The order of the levels of a Coulomb potential with an exponential well

In the continuum in three dimensions, H = −½∇² + V(r) in atomic units, with V(r) = −1/r − 0.5e^(−r). A level's label starts with its number of radial nodes plus ℓ + 1. In what order do the lowest levels come, and how short a proof does each step have?

Bounds are rounded outwards (lower ones down, upper ones up), and each staircase's heights away from the curve that it bounds, sometimes with an extra margin. Gaps between levels come from the printed numbers.

At a fixed energy ε, w = √r times the radial function obeys w″ = Qw in the variable ln r, with Q = (ℓ + ½)² + 2r²(V − ε). By Sturm's theorem its zeros count the sector's levels below ε, and raising Q can only remove zeros. So a staircase above Q can prove that one level is below ε, and a staircase below Q that the next is above. The table lists consecutive levels from a validated integration, with the running number of states, not counting spin. It then gives the gap to the next level, between the middles of their intervals and relative to the lower one's binding energy, a separating ε, and the fewest steps found for the two staircases, with at most 60 each and round radii.

level | E between | states | gap | ε | steps
1s | −0.6588 and −0.6587 | 1 | 78% | −0.3 | 5 + 2
2p | −0.14432 and −0.14431 | 4 | 1.8% | – | none found
2s | −0.14175 and −0.14174 | 5 | 58% | −0.08 | 6 + 6
3p | −0.060100 and −0.060099 | 8 | 0.22% | – | none found
3s | −0.059967 and −0.059966 | 9 | 5.8% | – | none found
3d | −0.05647 and −0.05646 | 14 | 41% | −0.045 | 6 + 6
4p | −0.0330639 and −0.0330638 | 17 | 0.054% | – | none found
4s | −0.0330461 and −0.0330460 | 18 | 4.1% | – | none found
4d | −0.03170 and −0.03169 | 23 | – | – | –

On a step of height ±k², let a be k times its length in ln r. Then y = w′/w becomes k(y + k tanh a)/(k + y tanh a) for +k², and k(y − k tan a)/(k + y tan a) for −k². A finite first step starts w at y = k, and the last step adds a zero if it's entered with y < −k. A wall is an infinitely high step, which starts w at zero or ends the count. Each row gives the radius where a step ends, its height (proved in interval arithmetic), a, the new y and the zeros so far. The proof itself uses unrounded a and y.

For 1s < −0.3, Q = 0.25 − 2r + 0.6r² − r²e^(−r), and a staircase above Q must give at least one zero:
r | height | a | y | zeros
0.36 | 0.26 | – | 0.5099 | 0
0.79 | −0.48 | 0.5445 | 0.06249 | 0
2.7 | −1.23 | 1.363 | −4.101 | 0
5.4 | 6.82 | 1.810 | 3.328 | 1
∞ | wall | – | – | 1

For 2p > −0.3, Q = 2.25 − 2r + 0.6r² − r²e^(−r), and a staircase below Q must give no zeros:
r | height | a | y | zeros
19 | 0.0551 | – | 0.2347 | 0
∞ | 180.8499 | – | k ≈ 13.45 | 0

For 2s < −0.08, Q = 0.25 − 2r + 0.16r² − r²e^(−r), and a staircase above Q must give at least two zeros:
r | height | a | y | zeros
0.43 | 0.26 | – | 0.5099 | 0
0.91 | −0.7 | 0.6272 | −0.06697 | 0
3.5 | −1.77 | 1.792 | 4.776 | 1
8.6 | −5.12 | 2.034 | −2.886 | 1
14 | 3.62 | 0.9271 | 14.12 | 2
∞ | wall | – | – | 2

For 3p > −0.08, Q = 2.25 − 2r + 0.16r² − r²e^(−r), and a staircase below Q must give at most one zero:
r | height | a | y | zeros
0.81 | 0.44 | – | 0.6633 | 0
1.45 | −0.81 | 0.5241 | 0.1004 | 0
2.45 | −2.21 | 0.7798 | −1.284 | 0
11 | −4.09 | 3.037 | −1.005 | 1
15 | −0.4 | 0.1962 | −1.653 | 1
∞ | 8.24 | – | k ≈ 2.871 | 1

For 3d < −0.045, Q = 6.25 − 2r + 0.09r² − r²e^(−r), and a staircase above Q must give at least one zero:
r | height | a | y | zeros
4.1 | 6.26 | – | 2.502 | 0
7.1 | −0.71 | 0.4627 | 0.8390 | 0
15 | −3.45 | 1.389 | −2.681 | 0
19 | 0.75 | 0.2047 | −6.687 | 0
29.5 | 25.58 | 2.225 | 5.987 | 1
∞ | wall | – | – | 1

For 4p > −0.045, Q = 2.25 − 2r + 0.09r² − r²e^(−r), and a staircase below Q must give at most two zeros:
r | height | a | y | zeros
0.83 | 0.35 | – | 0.5916 | 0
1.6 | −1.24 | 0.7309 | −0.2755 | 0
2.7 | −2.99 | 0.9048 | −3.106 | 0
18.5 | −8.87 | 5.732 | −0.7759 | 2
24.5 | −3.95 | 0.5583 | −2.668 | 2
∞ | 7.27 | – | k ≈ 2.696 | 2